Quenched free energy of a disordered Blume–Capel chain

An infinite chain has spins σ = 0, ±1. A step adds a spin, with weight x^(1 + σσ′) for its bond, times u if it is ±1 or v if it is 0. Steps are independently of type A with (u, v) = (4, 1) or B with (u, v) = (1, 4), with probabilities 3/4 and 1/4, and x = 2 throughout. Bound γ = lim ⟨ln Z⟩/N = −βf per step.

Bounds are rounded outwards (lower ones down, upper ones up), as are the least and greatest ratios below. Gaps come from the printed numbers.

The state is the last spin, ±1 or 0. From the old state (row) to the new (column), the transfer matrices are A = [20 2; 16 2] and B = [5 8; 4 8].

By Jensen, averaging Z itself bounds γ from above: (3/4)A + (1/4)B = [65 14; 52 14]/4 has the characteristic polynomial 8λ² − 158λ + 91 and top eigenvalue (79 + √5513)/8 ≈ 19.1562, so γ ≤ 2.9527. Multiplying each type's matrix by some c > 0 only adds ⟨ln c⟩ to γ, but can improve this annealed bound (Morita). Annealing shifts the types' frequencies to 0.846 and 0.154, and c = (4, 7) counters that. It gives [275 80; 220 80]/4, with eigenvalue (355 + 5√4337)/8 ≈ 85.5349, and subtracting (3/4) ln 4 + (1/4) ln 7 leaves γ ≤ 2.9228. Such weights on runs of 2, 3 and 4 steps give 2.9225733, 2.9225732 and 2.9225732. From below, ln Z is convex in the entries' logarithms, so each entry may be replaced by its geometric mean: [14.1421 2.82843; 11.3137 2.82843] has eigenvalue 16.4853, and γ ≥ 2.8024.

End the product of matrices with the column e = (4, 3), which doesn't change γ. A step M after the k steps W multiplies Z by a weighted mean of the ratios of WMe's components to We's, whatever came earlier. So the mean logarithms of the least and greatest ratio bound γ.
k = 0: Ae = (86, 70): 43/2 to 70/3; Be = (44, 40): 11 to 40/3. So (3/4) ln(43/2) + (1/4) ln 11 ≤ γ ≤ (3/4) ln(70/3) + (1/4) ln(40/3), or 2.900 ≤ γ ≤ 3.010.
k = 1: AAe = (1860, 1516): 930/43 to 758/35; ABe = (960, 784): 480/43 to 56/5; BAe = (990, 904): 45/2 to 113/5; BBe = (540, 496): 135/11 to 62/5. So (9/16) ln(930/43) + (3/16) ln(480/43) + (3/16) ln(45/2) + (1/16) ln(135/11) ≤ γ ≤ (9/16) ln(758/35) + (3/16) ln(56/5) + (3/16) ln(113/5) + (1/16) ln(62/5), or 2.9219 ≤ γ ≤ 2.9249.
k = 2: AAAe = (40232, 32792): 21.630 to 21.631; AABe = (20768, 16928): 11.165 to 11.167; ABAe = (21608, 17648): 22.508 to 1103/49; ABBe = (11792, 9632): 737/60 to 86/7; BAAe = (21428, 19568): 974/45 to 21.647; BABe = (11072, 10112): 11.183 to 11.186; BBAe = (12182, 11192): 22.559 to 1399/62; BBBe = (6668, 6128): 12.348 to 383/31. The unrounded ratios give 2.922557 ≤ γ ≤ 2.922634.
k = 3: AAAAe = (870224, 709296): 21.630 to 21.631; AAABe = (449216, 366144): 11.165 to 11.166; AABAe = (467456, 381024): 1328/59 to 22.509; AABBe = (255104, 207936): 12.283 to 12.284; ABAAe = (467696, 381984): 21.644 to 21.645; ABABe = (241664, 197376): 11.184 to 11.185; ABBAe = (266024, 217296): 22.559 to 22.560; ABBBe = (145616, 118944): 12.348 to 531/43; BAAAe = (463496, 423264): 21.630 to 21.631; BAABe = (239264, 218496): 11.165 to 11.166; BABAe = (249224, 227616): 22.509 to 22.510; BABBe = (136016, 124224): 12.284 to 12.285; BBAAe = (263684, 242256): 21.645 to 21.646; BBABe = (136256, 125184): 11.185 to 11.186; BBBAe = (150446, 138264): 22.562 to 22.563; BBBBe = (82364, 75696): 12.352 to 12.353. The unrounded ratios give 2.9225727 ≤ γ ≤ 2.9225748.

Gaps are relative to the plain annealed bound's excess over the last row's midpoint, 0.0301.
k | sequences | γ ≥ | γ ≤ | gap | time
3 | 16 | 2.9225727 | 2.9225748 | 0.0070% | <0.01 s
4 | 32 | 2.922573140 | 2.922573195 | 0.00018% | <0.01 s
5 | 64 | 2.922573151 | 2.922573153 | 6.6×10⁻⁶% | <0.01 s

The periodic chain AABA grows at 2.9189 per step, below γ. Long pure stretches, with eigenvalues 11 + √113 and (13 + √137)/2, give 2.9340, above γ.